A lower bound worked in full for HNB, (3e, 3o)

The model geometry is linear, with these bond lengths in Å: B–N 1.24; N–H 1.00. H is the Coulomb Hamiltonian of 3 electrons in the 3 natural orbitals of a ²A₁ CASSCF/cc-pVDZ solution, with 5 inner orbitals (3 a₁, 1 b₁, 1 b₂) kept full.

Orbitals (C2v labels; main atomic weights):
1 (a₁): σ(N–H); N 2p 47%, H 1s 35%
2 (a₁): σ on B; B 2s 53%, B 2p 46%
3 (a₁): σ*(N–H); H 1s 60%, N 2p 21%

With E_pq = Σ_σ a†_pσ a_qσ, and leaving out the constant energy of the nuclei and inner orbitals, H = Σ h_pq E_pq + ½ Σ (pq|rs)(E_pq E_rs − δ_qr E_ps). The integrals below, rounded to whole millihartrees (mEh), define this finite model, whose lower bounds say nothing about the continuum. Those not related to them by permutation symmetry are zero.
h₁₁ = −1805, h₂₂ = −936, h₃₃ = −729, h₁₂ = −14, h₁₃ = −106, h₂₃ = 14
(11|11) = 761, (22|22) = 548, (33|33) = 787, (11|22) = 232, (11|33) = 742, (22|33) = 220
(12|12) = 4, (13|13) = 188, (23|23) = 2
(11|12) = 31, (11|13) = 64, (11|23) = −8, (12|13) = −2, (12|22) = −16, (12|23) = −1, (12|33) = 32, (13|22) = 38, (13|23) = 14, (13|33) = 31, (22|23) = 14, (23|33) = −11

Enclose its lowest doublet energy E by a trial state and a certificate short enough to check.

Energy bounds are rounded outwards (lower ones down, upper ones up), and floors on eigenvalues and the certificate's constant are rounded down. Gaps come from the printed energies.

The determinant Φ with occupations |210⟩ has E₀ = 2h₁₁ + h₂₂ + (11|11) + 2(11|22) − (12|12) = −3325. These orthogonal functions have its spin:
E₃₁²Φ/2, with coupling to Φ (13|13) = 188, lies −2h₁₁ + 2h₃₃ − (11|11) + (33|33) − 2(11|22) + 2(22|33) + (12|12) − (23|23) = 2156 above it
On Φ and these, H − E₀ has the lower triangle [0; 188, 2156]. The coefficients 1, −0.09 give E ≤ −3325 − 16.3764/1.0081 ≤ −3341.24. Full CI, which is numerically exact, gives E ≤ −3341.414, so the correlation energy E₀ − E is 16.414 mEh.

On 3 electrons, H is a sum over pairs of K = (h + h′)/2 + v, where h and h′ act on the pair's two electrons and v is their repulsion. A doublet has on average 1.5 singlet and 1.5 triplet pairs. Each costs at least K's lowest eigenvalue for its spin (the D condition). The normalized pair 11 has 2×(−1805)/2 + 761 = −1044.0, and 12 has (−1805 − 936)/2 + 232 ± 4. Here are K's blocks, as rounded lower triangles, each with a floor on its eigenvalues that was proved by exact elimination.
Singlet 11, 12, 13, 22, 23, 33: [−1044.0; 33.9, −1134.5; 15.6, −3.0, −337.0; 4.0, −32.5, −1.4, −388.0; −2.8, −16.0, 39.0, 29.7, −610.5; 188.0, 19.8, −31.1, 2.0, −5.7, 58.0] ≥ −1149.4
Triplet 12, 13, 23: [−1142.5; 1.0, −713.0; 14.0, 11.0, −614.5] ≥ −1142.9
So E ≥ −1.5×1149.4 − 1.5×1142.9 ≥ −3438.5, a gap of 591% of the correlation energy.

Holes give the Q condition. The full shell has the Fock elements F₁₁ = −1805 + 761 + 2×232 − 4 + 2×742 − 188 = 712, F₂₂ = −936 + 548 + 2×232 − 4 + 2×220 − 2 = 510, F₃₃ = −729 + 787 + 2×742 − 188 + 2×220 − 2 = 1792, F₁₂ = 51, F₁₃ = 66 and F₂₃ = 3, and the energy tr(h + F) = −456. Its 3 holes have −F for h and the same repulsion, and form 1.5 singlet and 1.5 triplet pairs.
Singlet 11, 12, 13, 22, 23, 33: [49.0; 7.8, −375.0; 43.8, −11.5, −322.0; 4.0, −58.7, −1.4, 38.0; −2.8, 4.0, 20.5, 17.7, −929.0; 188.0, 19.8, −2.8, 2.0, −17.7, −1005.0] ≥ −1040.8
Triplet 12, 13, 23: [−383.0; −7.5, −698.0; −6.0, −7.5, −933.0] ≥ −933.4
So E ≥ −456 − 1.5×1040.8 − 1.5×933.4 = −3417.3, a gap of 462%.

Subtracting squares first does better. Let γ_pq = ⟨E_pq⟩ and Γ_pq,rs = Σ_στ ⟨a†_pσ a†_qτ a_sτ a_rσ⟩ = Γ_qp,sr = Γ_rs,pq in a real state, so that ⟨H⟩ = Σ h_pq γ_pq + ½ Σ (pr|qs) Γ_pq,rs. ‖B‖² is ⟨B†B⟩ summed over any spin components, P†_pq = a†_p↑a†_q↓ + a†_q↑a†_p↓ (one term if p = q), and σ_pq = a†_p σ a_q with Pauli's matrices.
s₁ = ‖P†₂₂ − 0.33P†₁₂‖² = 1.2178 − 0.1089γ₁₁ − 1.1089γ₂₂ + 0.66γ₁₂ + 0.1089Γ₁₂,₁₂ + 0.1089Γ₁₂,₂₁ + 0.5Γ₂₂,₂₂ − 0.66Γ₁₂,₂₂
s₂ = ‖P†₁₁ + 0.32P†₁₃ + 0.09P†₃₃‖² = 1.2129 − 1.1024γ₁₁ − 0.1105γ₃₃ − 0.6976γ₁₃ + 0.5Γ₁₁,₁₁ + 0.1024Γ₁₃,₁₃ + 0.1024Γ₁₃,₃₁ + 0.00405Γ₃₃,₃₃ + 0.64Γ₁₁,₁₃ + 0.09Γ₁₁,₃₃ + 0.0576Γ₁₃,₃₃
s₃ = ‖σ₃₃ − 0.03σ₂₃‖² = 3.0027γ₃₃ − 0.0018Γ₂₃,₂₃ − 0.0009Γ₂₃,₃₂ − 3Γ₃₃,₃₃ + 0.18Γ₂₃,₃₃
s₄ = ‖P†₁₃ − 0.32P†₁₁ − 0.03P†₃₃‖² = 2.1033 − 1.1024γ₁₁ − 1.0009γ₃₃ + 0.7γ₁₃ + 0.0512Γ₁₁,₁₁ + Γ₁₃,₁₃ + Γ₁₃,₃₁ + 0.00045Γ₃₃,₃₃ − 0.64Γ₁₁,₁₃ + 0.0096Γ₁₁,₃₃ − 0.06Γ₁₃,₃₃

In ⟨H⟩ − 138s₁ − 219.7s₂ − 266.8s₃ − 136.9s₄, these coefficients change:
constant: −1.2178×138 − 1.2129×219.7 − 2.1033×136.9 ≥ −722.48
γ₁₁: −1805 + 0.1089×138 + 1.1024×219.7 + 1.1024×136.9 ≈ −1396.86
γ₂₂: −936 + 1.1089×138 ≈ −782.97
γ₃₃: −729 + 0.1105×219.7 − 3.0027×266.8 + 1.0009×136.9 ≈ −1368.82
γ₁₂: −28 − 0.66×138 = −119.08
γ₁₃: −212 + 0.6976×219.7 − 0.7×136.9 ≈ −154.57
Γ₁₁,₁₁: 380.5 − 0.5×219.7 − 0.0512×136.9 ≈ 263.64
Γ₁₂,₁₂: 232 − 0.1089×138 ≈ 216.97
Γ₁₂,₂₁: 4 − 0.1089×138 ≈ −11.03
Γ₁₃,₁₃: 742 − 0.1024×219.7 − 136.9 ≈ 582.6
Γ₁₃,₃₁: 188 − 0.1024×219.7 − 136.9 ≈ 28.6
Γ₂₂,₂₂: 274 − 0.5×138 = 205
Γ₂₃,₂₃: 220 + 0.0018×266.8 ≈ 220.48
Γ₂₃,₃₂: 2 + 0.0009×266.8 ≈ 2.24
Γ₃₃,₃₃: 393.5 − 0.00405×219.7 + 3×266.8 − 0.00045×136.9 ≈ 1192.95
Γ₁₁,₁₃: 128 − 0.64×219.7 + 0.64×136.9 ≈ 75.01
Γ₁₁,₃₃: 188 − 0.09×219.7 − 0.0096×136.9 ≈ 166.91
Γ₁₂,₂₂: −32 + 0.66×138 = 59.08
Γ₁₃,₃₃: 62 − 0.0576×219.7 + 0.06×136.9 ≈ 57.56
Γ₂₃,₃₃: −22 − 0.18×266.8 ≈ −70.02
Sharing each, unrounded, among its equal moments gives new integrals, and a new K.
Singlet 11, 12, 13, 22, 23, 33: [−869.57; 1.74, −883.97; −1.61, −3.00, −771.63; 4.00, −0.33, −1.41, −372.97; −2.83, −1.64, 16.23, 29.70, −853.18; 166.91, 19.80, −13.95, 2.00, −39.61, 1017.08] ≥ −884.28
Triplet 12, 13, 23: [−861.91; 1.00, −828.84; −0.36, −11.77, −857.66] ≥ −861.95
So E ≥ −722.48 − 1.5×884.28 − 1.5×861.95 ≥ −3341.83, a gap of 2.5%, and with the short trial state −3341.83 ≤ E ≤ −3341.24.

What each square buys, with the weights optimized afresh each time:
square | E ≥ with those up to it | E ≥ with all but it
s₁ | −3376.2 | −3395.8
s₂ | −3355.9 | −3374.4
s₃ | −3344.3 | −3347.2
s₄ | −3341.8 | −3344.3

A semidefinite program over all squares of aa, a†a† and a†a (DQG) certifies −3341.421 (a gap of 0.043%, in 0.01 s). Adding T1 and T2′, the sums of two squares of cubic operators whose three-electron terms cancel, gives −3341.415 (exact but for rounding).